Bounds on the lowest ²Σ⁺ and ⁴Σ⁺ levels of LiH₄⁴⁺ (line, R = 1.5 bohr)

Three electrons move in the continuum around fixed nuclei: H(1), Li, H(2), H(3) and H(4) lie on a line in that order, with spacing R, where R = 1.5. In atomic units Ĥ = h₁ + h₂ + h₃ + 1/r₁₂ + 1/r₁₃ + 1/r₂₃, with h = −∇²/2 − 1/r_H(1) − 3/r_Li − 1/r_H(2) − 1/r_H(3) − 1/r_H(4). Energies omit the nuclear repulsion, 2·1/1.5 + 2·3/1.5 + 2·1/3 + 3/3 + 1/4.5 + 3/4.5 + 1/6 ≈ 8.056. The point group is C∞v, of whose rotations about the z axis only multiples of 45° are used to sort the states. In each of the sectors ²Σ⁺ (totally symmetric) and ⁴Σ⁺, the levels are E₀ ≤ E₁ ≤ …, with each multiplet counted once. Enclose E₀.

Bounds are rounded outwards (lower ones and ρ down, upper ones up). Percentage gaps come from the printed numbers.

The simplest bound unites the centres. With the hydrogen-like g_A = −∇²/2 − 7/r_A, h = (1/7)g_H(1) + (3/7)g_Li + (1/7)g_H(2) + (1/7)g_H(3) + (1/7)g_H(4), so dropping the repulsion and filling each g's shells gives at least −55.125 for doublets (1s² 2s) and −36.75 for quartets (1s 2s 2p). The states of h below −1.41 are counted by the eigenvalues above 1 of its Birman–Schwinger kernel. Expanding that in 1425 Sturmians, with a bound on the rest, shows that eigenvalue number 19 is at most 0.976, so there are only 18: 8×σ + 4×π + δ. Gaussian orbitals |i⟩ approximate those, and 7×σ + 3×π + δ more allow for correlation. Bounds on their residuals prove h ≥ Σ eᵢ|i⟩⟨i| − 1.41(1 − P), where P projects on all 33. These are the main ones used below, with their radius about the centre of charge, their mean inverse distance from each kind of centre (which shows where they sit) and their e:

orbital | √⟨r²⟩ | ⟨1/r_H(1)⟩ | ⟨1/r_Li⟩ | ⟨1/r_H(2)⟩ | ⟨1/r_H(3)⟩ | ⟨1/r_H(4)⟩ | e
1σ | 1.21 | 0.67 | 2.99 | 0.68 | 0.34 | 0.22 | −6.396
2σ | 1.32 | 0.42 | 0.74 | 1.31 | 0.66 | 0.33 | −3.506
3σ | 2.40 | 1.13 | 0.80 | 0.46 | 0.42 | 0.25 | −2.971
1π | 1.76 | 0.52 | 0.86 | 0.59 | 0.34 | 0.23 | −2.738
4σ | 2.4 | 0.34 | 0.55 | 0.61 | 0.98 | 0.66 | −2.673
5σ | 2.5 | 0.45 | 0.54 | 0.61 | 0.45 | 0.46 | −2.108
1δ | 2.6 | 0.36 | 0.47 | 0.43 | 0.32 | 0.23 | −1.700

Without repulsion a configuration has its bare energy, the sum of its e. Bazley's projection restores part of the repulsion: by Cauchy–Schwarz, 1/r₁₂ is at least the operator that is (Q r₁₂ Q)⁻¹ on a set Q of orbital pairs and 0 elsewhere. One use of it is to split Ĥ into pairs, as half the sum of hᵢ + hⱼ + 2/rᵢⱼ. Each term is then above −8.826 (³Σ⁺) as a triplet and −9.827 (¹Σ⁺) as a singlet. That gives (3/4)(−8.826 − 9.827) ≥ −13.990 for doublets, which have on average 3/2 pairs of each kind, and (3/2)(−8.826) ≥ −13.239 for quartets, whose three pairs are all triplets. With the three projected repulsions kept together, a state with an electron outside P is only known to lie above the other two electrons' bound plus that electron's −1.41. That is a ceiling on the bounds, at −11.218 − 1.41 = −12.628 for doublets and −9.313 − 1.41 = −10.723 for quartets. With all pairs in Q, the sectors with the lowest bounds are:

sector | lowest configuration | bare | configurations | E₀ ≥
²Σ⁺ | (1σ)² 2σ | −6.396 − 6.396 − 3.506 = −16.298 | 2013 | −13.635
²Π | (1σ)² 1π | −6.396 − 6.396 − 2.738 = −15.530 | 2394 | −12.688
²Δ | (1σ)² 1δ | −6.396 − 6.396 − 1.700 = −14.492 | 1391 | ceiling
⁴Σ⁺ | 1σ 2σ 3σ | −6.396 − 3.506 − 2.971 = −12.873 | 827 | −11.332
⁴Π | 1σ 2σ 1π | −6.396 − 3.506 − 2.738 = −12.640 | 1120 | −10.932
⁴Σ⁻ | 1σ (1π)² | −6.396 − 2.738 − 2.738 = −11.872 | 507 | ceiling
⁴Δ | 1σ 2σ 1δ | −6.396 − 3.506 − 1.700 = −11.602 | 625 | ceiling
⁴Φ | 1σ 1π 1δ | −6.396 − 2.738 − 1.700 = −10.834 | 259 | ceiling

The next bare energies in ²Σ⁺ are (1σ)² 3σ at −15.763, (1σ)² 4σ at −15.465 and (1σ)² 5σ at −14.900. The next bare energies in ⁴Σ⁺ are 1σ 2σ 4σ at −12.575, 1σ 3σ 4σ at −12.040 and 1σ 2σ 5σ at −12.010. With Q limited to pairs of the lowest orbitals (51 s in all), the ceiling and the first two levels' bounds are:

orbitals | ²Σ⁺ ceiling | E₀ ≥ | E₁ ≥ | ⁴Σ⁺ ceiling | E₀ ≥ | E₁ ≥
2 | −12.826 | −14.388 | −14.090 | −10.778 | −12.325 | −12.042
3 | −12.806 | −14.070 | −13.808 | −10.758 | −12.022 | −11.475
5 | −12.802 | −14.066 | −13.803 | −10.758 | −12.022 | −11.475
7 | −12.774 | −13.801 | −13.290 | −10.748 | −11.401 | −11.219
12 | −12.771 | −13.793 | −13.281 | −10.741 | −11.390 | −11.191
18 | −12.758 | −13.779 | −13.266 | −10.739 | −11.375 | −11.182
25 | −12.728 | −13.736 | −13.218 | −10.728 | −11.354 | −11.156
33 | −12.628 | −13.635 | −13.114 | −10.723 | −11.332 | −11.138

For a normalized ψ of K symmetrized correlated Gaussians, λ = ⟨Ĥ⟩ is an upper bound and r = (Ĥ − λ)ψ is the residual. If λ < ρ ≤ E₁, then (Ĥ − E₀)(Ĥ − ρ) ≥ 0, which gives Temple's E₀ ≥ λ − ‖r‖²/(ρ − λ). Even with half its kinetic energy, h is certified to stay above −12.9. So with T the electrons' kinetic energy and any s > 0, Ĥ + c ≥ (T + s)/2 for c = 38.7 + s/2. Dividing the product by Ĥ + c discounts the residual's short wavelengths, and gives the weighted bound E₀ ≥ λ − μ(ρ + c)/(ρ − λ) for a certified μ ≥ 2⟨r|(T + s)⁻¹|r⟩. Both norms are rounded up far enough to cover the rounding of λ.

²Σ⁺ has ρ = −13.114, s = 10 and c = 43.7:

K | λ | ‖r‖² | μ | Temple's bound | weighted bound | seconds
4 | −13.278 | 26.1 | 0.193 | −172.5 | −49.273 | 0.2
8 | −13.384 | 14.3 | 0.0991 | −66.4 | −24.611 | 0.6
16 | −13.441 | 15.3 | 0.0624 | −60.3 | −19.278 | 1.4
32 | −13.469 | 9.03 | 0.0221 | −39.0 | −15.374 | 4.4
64 | −13.479 | 5.35 | 0.00734 | −28.2 | −14.095 | 16
128 | −13.482 | 3.29 | 0.00188 | −22.43 | −13.639 | 66
256 | −13.4831 | 1.51 | 0.000451 | −17.58 | −13.5205 | 240

In the last row ρ − λ = 0.3691, so the weighted bound subtracts 0.000451·30.586/0.3691 ≤ 0.0374.

⁴Σ⁺ has ρ = −11.138, s = 10 and c = 43.7:

K | λ | ‖r‖² | μ | Temple's bound | weighted bound | seconds
4 | −10.939 | 18.4 | 0.159 | no bound | no bound | 0.4
8 | −11.071 | 18.3 | 0.172 | no bound | no bound | 0.8
16 | −11.231 | 14.9 | 0.0955 | −171.5 | −44.669 | 2.0
32 | −11.283 | 9.53 | 0.0439 | −77.1 | −21.142 | 4.9
64 | −11.304 | 5.86 | 0.0166 | −46.7 | −14.561 | 16
128 | −11.312 | 3.71 | 0.00491 | −32.7 | −12.231 | 61
256 | −11.314 | 1.74 | 0.00124 | −21.21 | −11.544 | 220

In the last row ρ − λ = 0.176, so the weighted bound subtracts 0.00124·32.562/0.176 ≤ 0.230.

Here are the lower bounds together. In brackets is each one's gap to the best upper bound, relative to the ionization energy (the ion's ground energy, from a separate trial function, less this level's upper bound: −11.074 + 13.483 = 2.409 for ²Σ⁺) and the mean electron repulsion (1.412 for ⁴Σ⁺).

method | ²Σ⁺ | ⁴Σ⁺
united centres | −55.125 (1729%) | −36.75 (1801%)
bare | −16.298 (117%) | −12.873 (110%)
pairs | −13.990 (21%) | −13.239 (136%)
Bazley, 33 orbitals | −13.635 (6.3%) | −11.332 (1.3%)
Temple | −17.58 (170%) | −21.21 (701%)
weighted | −13.5205 (1.6%) | −11.544 (16%)
E₀ ∈ | [−13.5205, −13.4831] | [−11.332, −11.314]

⁴Σ⁺ − ²Σ⁺ is in [2.1511, 2.2065], and the first row whose bound on ⁴Σ⁺ proves that order is "bare". Adding at least 8.055 for the centres puts ²Σ⁺ above −5.466, at least 2.256 above separated ground-state Li⁺ + H + H⁺ + H⁺ + H⁺ (at most −(3 − 5/16)² − 1/2 ≤ −7.722, by a screened 1s² trial function). Adding at least 8.055 for the centres puts ⁴Σ⁺ above −3.277, at least 2.223 above separated ground-state Li²⁺ + H + H + H⁺ + H⁺ (−9/2 − 1/2 − 1/2 = −5.5). The lowest doublet is ²Σ⁺, as the same methods give ²Π ≥ −12.688 and at least −12.628 in every other sector. The lowest quartet is ⁴Σ⁺, as the same methods give ⁴Π ≥ −10.932 and at least −10.723 in every other sector. The last trial functions have these means, which are not bounds (Σ runs over the electrons or their pairs, and equivalent centres are averaged):

state | kinetic energy | r₁₂ | Σ1/rᵢⱼ | Σ1/r_H(1) | Σ1/r_Li | Σ1/r_H(2) | Σ1/r_H(3) | Σ1/r_H(4)
²Σ⁺ | 8.171 | 2.09 | 2.428 | 1.624 | 5.812 | 2.312 | 1.724 | 0.986
⁴Σ⁺ | 6.738 | 2.69 | 1.412 | 2.053 | 4.167 | 2.214 | 1.686 | 1.011